Sturmian bounds for H₇⁶⁺ as a piece of the diamond lattice

Nuclei 1–7, each of charge 1, are fixed at (0,0,0), (0,2,2), (1,1,1), (2,0,2), (2,2,0), (3,3,1) and (4,4,0), in units of 0.6/√3. An electron in ℝ³, at distances r₁, …, r₇ from them, has H = −½Δ − 1/r₁ − … − 1/r₇ in atomic units. We enclose its ground energy E.

Bounds are rounded outwards (lower ones down, upper ones up), and the ratios Mv/v up for E's lower bound and down for its upper one. Gaps and percentages of −E come from the printed bounds.

The point group Cs makes the sites within {2,4} equivalent. The table gives the distances Rᵢⱼ, the potential of the other charges Zⱼ, and ⟨H⟩ (rounded up) in each nucleus's own 1s orbital. Distances, overlaps and matrices are shown rounded, but used unrounded.
site | to 1 | to 2 | to 3 | to 4 | to 5 | to 6 | to 7 | Σ Zⱼ/Rᵢⱼ | 1s energy
1 | 0 | 0.980 | 0.6 | 0.980 | 0.980 | 1.51 | 1.96 | 5.90 | −4.63
2 | 0.980 | 0 | 0.6 | 0.980 | 0.980 | 1.15 | 1.70 | 6.19 | −4.78
3 | 0.6 | 0.6 | 0 | 0.6 | 0.6 | 0.980 | 1.51 | 8.35 | −5.27
5 | 0.980 | 0.980 | 0.6 | 0.980 | 0 | 0.6 | 0.980 | 7.42 | −5.17
6 | 1.51 | 1.15 | 0.980 | 1.15 | 0.6 | 0 | 0.6 | 6.76 | −4.90
7 | 1.96 | 1.70 | 1.51 | 1.70 | 0.980 | 0.6 | 0 | 5.04 | −4.23
Site 3 gives E ≤ −5.27, and merging all 7 units of charge gives E ≥ −24.5.

In the inner product of −½Δ + k²/2, k/rᵢ = Σₙ Pᵢₙ/n, where Pᵢₙ projects on the n² Sturmians of shell n about site i (hydrogen orbitals, all with exponent k). So H ≥ −k²/2 exactly when K = Σ ZᵢPᵢₙ/n is at most k (Birman–Schwinger). Past shell N, replacing 1/n by 1/(N+1) raises K and gives a lower bound on E, while replacing it by 0 gives an upper bound. As Σₙ Pᵢₙ = 1, either leaves a finite matrix.

For N = 1, K ≤ 3.5 + ½Σ ZᵢPᵢ₁, and that sum's nonzero eigenvalues are those of Mᵢⱼ = S(Rᵢⱼ)Zⱼ, with the overlap S(R) = (1+kR)e^(−kR). For a positive v, the top one lies between the least and greatest (Mv)ᵢ/vᵢ (Collatz–Wielandt). At k = 4.4, S(0.6) = 0.260, S(0.980) = 0.071, S(1.15) = 0.039, S(1.51) = 0.010, S(1.70) = 0.0048 and S(1.96) = 0.0017. Here are M, with its columns summed over equivalent sites, and a v:
M | 1 | 2,4 | 3 | 5 | 6 | 7 | v | Mv/v
1 | 1 | 0.143 | 0.260 | 0.071 | 0.010 | 0.002 | 3 | 1.682
2 | 0.071 | 1.071 | 0.260 | 0.071 | 0.039 | 0.005 | 3 | 1.713
3 | 0.260 | 0.520 | 1 | 0.260 | 0.071 | 0.010 | 5 | 1.723
5 | 0.071 | 0.143 | 0.260 | 1 | 0.260 | 0.071 | 4 | 1.716
6 | 0.010 | 0.077 | 0.071 | 0.260 | 1 | 0.260 | 3 | 1.726
7 | 0.002 | 0.010 | 0.010 | 0.071 | 0.260 | 1 | 2 | 1.575
So K ≤ 3.5 + 1.726/2 ≤ 4.4, and E ≥ −9.68.
For the upper bound, K ≥ Σ ZᵢPᵢ₁. At k = 2.7, S(0.6) = 0.518, S(0.980) = 0.259, S(1.15) = 0.184, S(1.51) = 0.086, S(1.70) = 0.057 and S(1.96) = 0.032. Here are M, with its columns summed over equivalent sites, and a v:
M | 1 | 2,4 | 3 | 5 | 6 | 7 | v | Mv/v
1 | 1 | 0.517 | 0.518 | 0.259 | 0.086 | 0.032 | 7 | 2.896
2 | 0.259 | 1.259 | 0.518 | 0.259 | 0.184 | 0.057 | 8 | 2.741
3 | 0.518 | 1.037 | 1 | 0.518 | 0.259 | 0.086 | 11 | 2.782
5 | 0.259 | 0.517 | 0.518 | 1 | 0.518 | 0.259 | 10 | 2.709
6 | 0.086 | 0.369 | 0.259 | 0.518 | 1 | 0.518 | 8 | 2.772
7 | 0.032 | 0.114 | 0.086 | 0.259 | 0.518 | 1 | 5 | 2.763
So K reaches 2.709 ≥ 2.7, and E ≤ −3.645.

More shells, with k tuned, give these bounds in interval arithmetic. Only functions invariant under Cs are needed, as the ground state is positive.
N | functions | tail 7/(N+1) | lower | upper | gap/(−E) | time
1 | 6 | 7/2 | −9.52 | −3.73 | 78% | 30 ms
2 | 25 | 7/3 | −7.74 | −5.88 | 25% | 20 ms
3 | 64 | 7/4 | −7.49 | −6.96 | 7.2% | 30 ms
4 | 130 | 7/5 | −7.43 | −7.27 | 2.2% | 40 ms
6 | 371 | 1 | −7.409 | −7.379 | 0.41% | 0.1 s
8 | 804 | 7/9 | −7.404 | −7.393 | 0.15% | 0.5 s
11 | 1936 | 7/12 | −7.4020 | −7.3975 | 0.061% | 3.7 s
From N = 6 to 11 the gap falls like N^−3.1. The upper bound passes site 3's −5.27 by N = 2. An uncertified Ritz calculation in 337 Gaussians gives −7.4001.

A cut only misprices the weight beyond it. Here, uncertified, are the N = 11 trial state's weights ⟨Pᵢₙ⟩ in percent, the Gaussians' ⟨1/rᵢ⟩ = −∂E/∂Zᵢ, and the same derivative of the N = 2 lower bound.
site | n=1 | 2 | 3 | 4 | 5 | n>5 | ⟨1/rᵢ⟩ | at N=2
1 | 15.6 | 39.7 | 33.7 | 8.0 | 1.5 | 1.5 | 1.25 | 1.42
2 | 20.6 | 44.6 | 29.0 | 3.6 | 1.2 | 1.0 | 1.37 | 1.50
3 | 57.2 | 35.8 | 4.9 | 1.3 | 0.4 | 0.4 | 1.96 | 2.18
5 | 40.3 | 44.0 | 13.5 | 1.2 | 0.5 | 0.5 | 1.71 | 1.80
6 | 19.6 | 36.8 | 31.1 | 9.1 | 1.8 | 1.6 | 1.30 | 1.41
7 | 3.4 | 15.2 | 30.9 | 29.4 | 13.1 | 8.0 | 0.823 | 1.05
So ⟨−½Δ⟩ ≈ −7.400 + 1.25 + 2×1.37 + 1.96 + 1.71 + 1.30 + 0.823 ≈ 2.4. Cutting only some sites from 8 shells to 2 drops the lower bound from −7.404 to −7.565 for {7} (2.2% of −E), −7.445 for {2,4} (0.55%), −7.442 for {6} (0.51%), −7.438 for {1} (0.46%), −7.413 for {5} (0.12%) and −7.412 for {3} (0.11%).

Multiplying every length by t, at N = 8, with the nuclear repulsion U ≥ 22.91/t:
t | E | gap/(−E) | E + U at least
0.25 | [−15.9776, −15.9711] | 0.041% | 75.6
0.5 | [−11.4060, −11.3983] | 0.068% | 34.4
0.75 | [−8.9470, −8.9379] | 0.10% | 21.5
1 | [−7.404, −7.393] | 0.15% | 15.5
1.25 | [−6.341, −6.327] | 0.22% | 11.9
1.5 | [−5.560, −5.545] | 0.27% | 9.71
2 | [−4.488, −4.467] | 0.47% | 6.96
E rises with t (Lieb–Simon), so each row's lower bound holds out to the next, starting from −24.5 at t = 0. That keeps E + U above hydrogen's −0.5 for all t ≤ 2.